Grand potential of free fermions on the triangle-centred kagome lattice at T = 1/2

The infinite triangle-centred kagome lattice has sites A to E in each cell (r₁,r₂). The bonds are A–B, A–C(−1,0), A–E(0,−1), B–C, B–C(−1,0), B–D, B–E, B–E(0,−1), C–D, C–E, C–E(1,−1), D–E and their translates, where a bare letter means cell 0. Spinless fermions hop with the one-particle matrix h, whose elements are −1 on every bond, at zero chemical potential. With Boltzmann's constant 1, bound W = −T ln 2 − Ω, where Ω is the grand potential per site.

Bounds are rounded outwards (lower ones down, upper ones up), and the gaps between them come from the printed numbers. The factor by which the site weights grow is rounded up to a multiple of 1/2.

Over h's eigenvalues ε, Ω = ⟨ε⟩/2 − T⟨ln 2cosh(ε/2T)⟩. So W is the mean of g(x) = (1/2) ln cosh(√x) over the spectrum of x = h². As a sum of T ln(1 + x/ν²) over Matsubara frequencies ν, g has derivatives of alternating sign. The absolute entries of h map the site weights (2, 3, 3, 2, 3) to (9, 16, 16, 9, 16), at most 11/2 times as much, so x ≤ 121/4.

Summing the squares in a row of hᵏ gives the diagonal of h²ᵏ.
At A and D, h²: 3×1² = 3; h⁴: 3² + 3×2² + 9×1² = 30; h⁶: 3×10² + 6² + 9×4² + 18×1² = 498; h⁸: 3×38² + 30² + 6×21² + 3×18² + 6×7² + 12×6² + 6×2² + 18×1² = 9618.
At B, C and E, h²: 6×1² = 6; h⁴: 6² + 6×2² + 12×1² = 72; h⁶: 4×13² + 12² + 2×10² + 12×4² + 2×2² + 20×1² = 1240.

For k = 0, 1, …, the moments mₖ = ⟨xᵏ⟩ begin 1, 24/5, 276/5, 4716/5, 93276/5, 1977924/5, 43770468/5, 997557396/5. The means of (121/4 − x)xᵏ begin 509/20, 90, 3633/5, 49383/5, 168735, 16061733/5.

A Gauss, Radau or Lobatto rule replaces the spectrum by a few weighted nodes with the same moments up to order K, fixing none, one or both ends of x's range as nodes. The others are the roots of a polynomial that is orthogonal under the weight which vanishes at those ends. The rule integrates a Hermite interpolant of g, whose remainder has one sign, so rules with a node at 0 give lower bounds and the others upper bounds.
K = 1: Lobatto gives (509/605) g(0) + (96/605) g(121/4), so W ≥ 0.381.
   Gauss gives g(24/5), so W ≤ 0.756.
K = 2: Radau gives (67/115) g(0) + (48/115) g(23/2), so W ≥ 0.563.
   Radau gives 0.9527 g(1800/509) + 0.04730 g(121/4) ≈ 0.577 + 0.114, so W ≤ 0.691.
K = 3: Lobatto gives 0.4728 g(0) + 0.5027 g(1211/150) + 0.02452 g(121/4) ≈ 0 + 0.5408 + 0.0589, so W ≥ 0.599.
   Gauss, from the roots of 67x² − 1413x + 3084, gives 0.85583 g(2.4724) + 0.14417 g(18.617) ≈ 0.3943 + 0.2611, so W ≤ 0.656.
K = 4: Radau, from the roots of 257x² − 6507x + 24330, gives 0.2993 g(0) + 0.6016 g(4.560) + 0.09906 g(20.76) ≈ 0 + 0.438 + 0.191, so W ≥ 0.629.
   Radau, from the roots of 346399x² − 6198849x + 12031548, gives 0.8187 g(2.215) + 0.1714 g(15.68) + 0.009882 g(121/4) ≈ 0.346 + 0.280 + 0.024, so W ≤ 0.650.
K = 5: Lobatto, from the roots of 1002629x² − 22249479x + 69598954, gives 0.2362 g(0) + 0.636992 g(3.76787) + 0.12135 g(18.423) + 0.005430 g(121/4) ≈ 0 + 0.40396 + 0.21838 + 0.01305, so W ≥ 0.6353.
   Gauss, from the roots of 18207x³ − 636086x² + 5416461x − 8059908, gives 0.746308 g(1.88129) + 0.19161 g(10.375) + 0.06208 g(22.68) ≈ 0.27644 + 0.24234 + 0.12631, so W ≤ 0.6451.

Gaps are relative to the last row's midpoint, W ≈ 0.642, and some odd K are skipped.
K | W ≥ | W ≤ | gap/W
6 | 0.6399 | 0.6440 | 0.64%
7 | 0.6407 | 0.6428 | 0.33%
8 | 0.64138 | 0.64239 | 0.16%
10 | 0.64176 | 0.64200 | 0.037%
12 | 0.641855 | 0.641918 | 0.0098%
14 | 0.641868 | 0.641884 | 0.0025%
16 | 0.6418722 | 0.6418760 | 0.00059%
18 | 0.64187366 | 0.64187463 | 0.00015%
19 | 0.64187385 | 0.64187437 | 8.1×10⁻⁵%
These rules and 20 exact moments took 0.3 s. The high-temperature series begins 6/5 − 23/10 + 262/25 − 44047/700 ≈ −53.54, with growing terms. Over a range of T, K = 8 gives:
T | W ≥ | W ≤
2 | 0.271588 | 0.271589
1 | 0.451663 | 0.451675
1/2 | 0.64138 | 0.64239
1/4 | 0.7814 | 0.7892
1/8 | 0.858 | 0.875

Now reverse the hopping's sign on the A–E(0,−1) and B–D bonds.
At A and D, h²: 3×1² = 3; h⁴: 3² + 2² + 9×1² = 22; h⁶: 2×8² + 6² + 5×2² + 18×1² = 202.
At B and E, h²: 6×1² = 6; h⁴: 6² + 2×2² + 12×1² = 56; h⁶: 3×11² + 9² + 8² + 6² + 4² + 7×2² + 20×1² = 608.
At C, h²: 6×1² = 6; h⁴: 6² + 2×2² + 12×1² = 56; h⁶: 2×11² + 2×9² + 2×8² + 4² + 8×2² + 20×1² = 600.
The moments become 1, 24/5, 212/5, 444, 25564/5, 316004/5, …, first differing at m₂. With the same K for both models, it takes K = 5 to prove that this lowers Ω, by W ≥ 0.6468 against the old bound, W ≤ 0.6451.